A moment hierarchy for spins 5/2 on a ring of 15

All 15 sites have spin s = 5/2. H = Σ J Sᵢ·Sⱼ over 15 bonds:
J = 1 on 1–2, 1–15, 2–3, 3–4, 4–5, 5–6, 6–7, 7–8, 8–9, 9–10, 10–11, 11–12, 12–13, 13–14, 14–15
It has 4.7×10¹¹ states and 30 site symmetries. Enclose its ground-state energy E₀.

Bounds are rounded outwards (lower ones down, upper ones up), and μ is rounded up. Gaps and percentages come from the printed bounds.

Luttinger–Tisza. The matrix J has det(x − J) = (x + 1)²(x − 2)(x² + x − 1)²(x⁴ − x³ − 4x² + 4x + 1)². Its lowest eigenvalue is about −1.9563 (2-fold), so J + μ ⪰ 0 for μ = 1.957. Then H + ½Σ μSᵢ² is a sum of squares, and E₀ ≥ −½Σ μ s(s+1) = −½(15×1.957×8.75) ≥ −128.43. With s² instead, unentangled states have ⟨H⟩ ≥ −91.74.

Or split H into solvable pieces and their symmetry images, and add up the minima. S(A) sums the spins on the sites A:
  0.5 S₁·S(2,15) ≥ −0.5×(5/2)×(5 + 1) = −7.5 [15 images]
Pairs in several pieces get their full J: 2×0.5 = 1 on 1–2 (and pairs equivalent by symmetry). So E₀ ≥ −15×7.5 = −112.5. Luttinger–Tisza's optimum would make 0.5 S₁·S(2,15) ≈ −8.6, below its minimum.

Matrix-product states of spin 1/2 keeping 10, 30, 100 and 300 multiplets (14 s) certify E₀ ≤ −106.12, −106.56, −106.58 and −106.58. From below, minimize ⟨H⟩ over moments that obey ⟨O†O⟩ ≥ 0 for O in a growing span of operators, and two commutator conditions that any ground state meets. Quadratics are Sᵢ·Sⱼ, Sᵢ×Sⱼ and the symmetric traceless tensors SᵢᵃSⱼᵇ (also with i = j). Gaps are relative to the best trial energy, −106.58:
  the identity and the 15 spins, which is Luttinger–Tisza with the best μ (7 moments, <0.1 s): E₀ ≥ −128.39, gap 20%
  + quadratics on the 15 bonds (40 moments, <0.1 s): E₀ ≥ −108.28, gap 1.6%
  + quadratics on 30 pairs within distance 2 (81 moments, 0.1 s): E₀ ≥ −108.10, gap 1.4%
  + quadratics on all 105 pairs (231 moments, 0.5 s): E₀ ≥ −107.39, gap 0.76%
  + ⟨[H, Sᵢ·Sⱼ×Sₖ]⟩ = 0 (231 moments, 0.2 s): E₀ ≥ −107.36, gap 0.73%
  + ⟨[O†, [H, O]]⟩ ≥ 0 (231 moments, 0.9 s): E₀ ≥ −107.28, gap 0.66%
  + Sᵢ(Sⱼ·Sₖ) and Sᵢ·Sⱼ×Sₖ on connected sites (351 moments, 1 s): E₀ ≥ −107.00, gap 0.39%
So −7.134 ≤ E₀/15 ≤ −7.105. Entanglement gains at least −91.74 + 106.58 = 14.84, and the enclosure's width, 0.42, is 2.8% of that.

The quadratics gain 21 in reaching −107.39. That bound falls to −108.67 (6% of the gain lost) without Sᵢ·Sⱼ, falls to −122.56 (72% of the gain lost) without Sᵢ×Sⱼ and barely changes without the tensors.

Uncertified mean ⟨Sᵢ·Sⱼ⟩ in the last relaxation (trial state in brackets):
  distance 1: −7.13 (−7.11) on 15 pairs like 1–2
  distance 2: 5.22 (5.21) on 15 pairs like 1–3
  distance 3: −4.33 (−4.30) on 15 pairs like 1–4
  distance 4: 3.32 (3.29) on 15 pairs like 1–5
  distance 5: −2.42 (−2.39) on 15 pairs like 1–6
  distance 6: 1.44 (1.43) on 15 pairs like 1–7
  distance 7: −0.49 (−0.48) on 15 pairs like 1–8
The pieces' gap of 5.6% arises as the trial state's unrounded correlations give 0.5 S₁·S(2,15) ≈ −7.11 against −7.5.

With ⟨H⟩ at most the trial energy, quadratics and commutators certify that in any ground state ⟨Sᵢ·Sⱼ⟩, averaged over the 15 pairs like 1–3, is in [4.99, 5.37], out of [−8.75, 6.25]. Likewise S(S+1) ≤ 5.4, so the total spin is at most 3/2.